A sum of squares for two coupled anharmonic coordinates

(a) A particle in two dimensions has H = −∇² + V with V = x⁴/4 + 9y⁴ + x² + 9xy (ħ²/2m = 1). E₀ is its lowest energy. Enclose E₀ between a sum of squares and a Gaussian.
(b) As in (a), with V = 4x⁴ + 9y⁴ + x² + 9xy.
(c) As in (a), with V = 9x⁴ + 9y⁴ + x² + 9xy.

Bounds are rounded outwards (lower ones down, upper ones up). Gaps and percentages come from the rounded numbers as printed.

(a) For any real vector field W, H = ΣAᵢ†Aᵢ + U with Aᵢ = ∂ᵢ + Wᵢ and U = V + div W − |W|². So E₀ ≥ min U.

W = (2x/3 + 4y/3, 4x/3 + 8y/3) has div W = 10/3 and |W|² = 20x²/9 + 80xy/9 + 80y²/9, so
  U = x⁴/4 + 9y⁴ − 11x²/9 + xy/9 − 80y²/9 + 10/3
    = (1/4)(x² − y²/3 − 22/9)² + (323/36)(y² − 511/969)² + (1/6)(xy + 1/3)² + y²/6 − 871/1292
and E₀ ≥ −871/1292 > −0.68.

Upper bound. Let ψ² be Gaussian with covariance C = [[α, κ], [κ, β]] and mean 0, so that its kinetic energy is tr C⁻¹/4. Here ⟨V⟩ = 3α²/4 + 27β² + α + 9κ. With α = 3/4, β = 1/4 and κ = −1/4, E₀ ≤ (1/2 + 3/2) + (27/64 + 27/16 + 3/4 − 9/4) = 167/64 < 2.61.

So −0.68 ≤ E₀ ≤ 2.61, a gap of 54% of the zero-point energy (6.04). Numerically (uncertified) E₀ ≈ 2.255. On the same scale the lower bound misses it by 49%, and the upper by 5.9%.

(b) W = (x, y) has div W = 2 and |W|² = x² + y², so
  U = 4x⁴ + 9y⁴ + 9xy − y² + 2
    = 4(x² − 3y²/8 − 1/4)² + (135/16)(y² − 2/5)² + 3(xy + 1/2)² + 2(x + 3y/2)² + y²/2 − 7/20
and E₀ ≥ −7/20 = −0.35.

W = (2x + y, x + 5y/2) has div W = 9/2 and |W|² = 5x² + 9xy + 29y²/4, so
  U = 4x⁴ + 9y⁴ − 4x² − 29y²/4 + 9/2
    = 4(x² − 1/2)² + 9(y² − 29/72)² + 1175/576
and E₀ ≥ 1175/576 > 2.03.

Upper bound. Here ⟨V⟩ = 12α² + 27β² + α + 9κ. With α = 1/5, β = 1/5 and κ = −3/50, E₀ ≤ (125/91 + 125/91) + (12/25 + 27/25 + 1/5 − 27/50) = 18051/4550 < 3.97.

So 2.03 ≤ E₀ ≤ 3.97, a gap of 38% of the zero-point energy (5.07). Numerically (uncertified) E₀ ≈ 3.796. On the same scale the lower bounds −0.35 and 2.03 miss it by 82% and 35%, and the upper by 3.4%.

(c) W = (x, y) has div W = 2 and |W|² = x² + y², so
  U = 9x⁴ + 9y⁴ + 9xy − y² + 2
    = 9(x² − y²/9 − 2/9)² + (80/9)(y² − 49/160)² + 2(xy + 1/4)² + 4(x + y)² + 191/320
and E₀ ≥ 191/320 > 0.59.

W = (5x/2 + y, x + 2y) has div W = 9/2 and |W|² = 29x²/4 + 9xy + 5y², so
  U = 9x⁴ + 9y⁴ − 25x²/4 − 5y² + 9/2
    = 9(x² − 25/72)² + 9(y² − 5/18)² + 1567/576
and E₀ ≥ 1567/576 > 2.72.

Upper bound. Here ⟨V⟩ = 27α² + 27β² + α + 9κ. With α = 1/6, β = 1/6 and κ = −1/30, E₀ ≤ (25/16 + 25/16) + (3/4 + 3/4 + 1/6 − 3/10) = 539/120 < 4.50.

So 2.72 ≤ E₀ ≤ 4.50, a gap of 34% of the zero-point energy (5.27). Numerically (uncertified) E₀ ≈ 4.370. On the same scale the lower bounds 0.59 and 2.72 miss it by 72% and 31%, and the upper by 2.5%.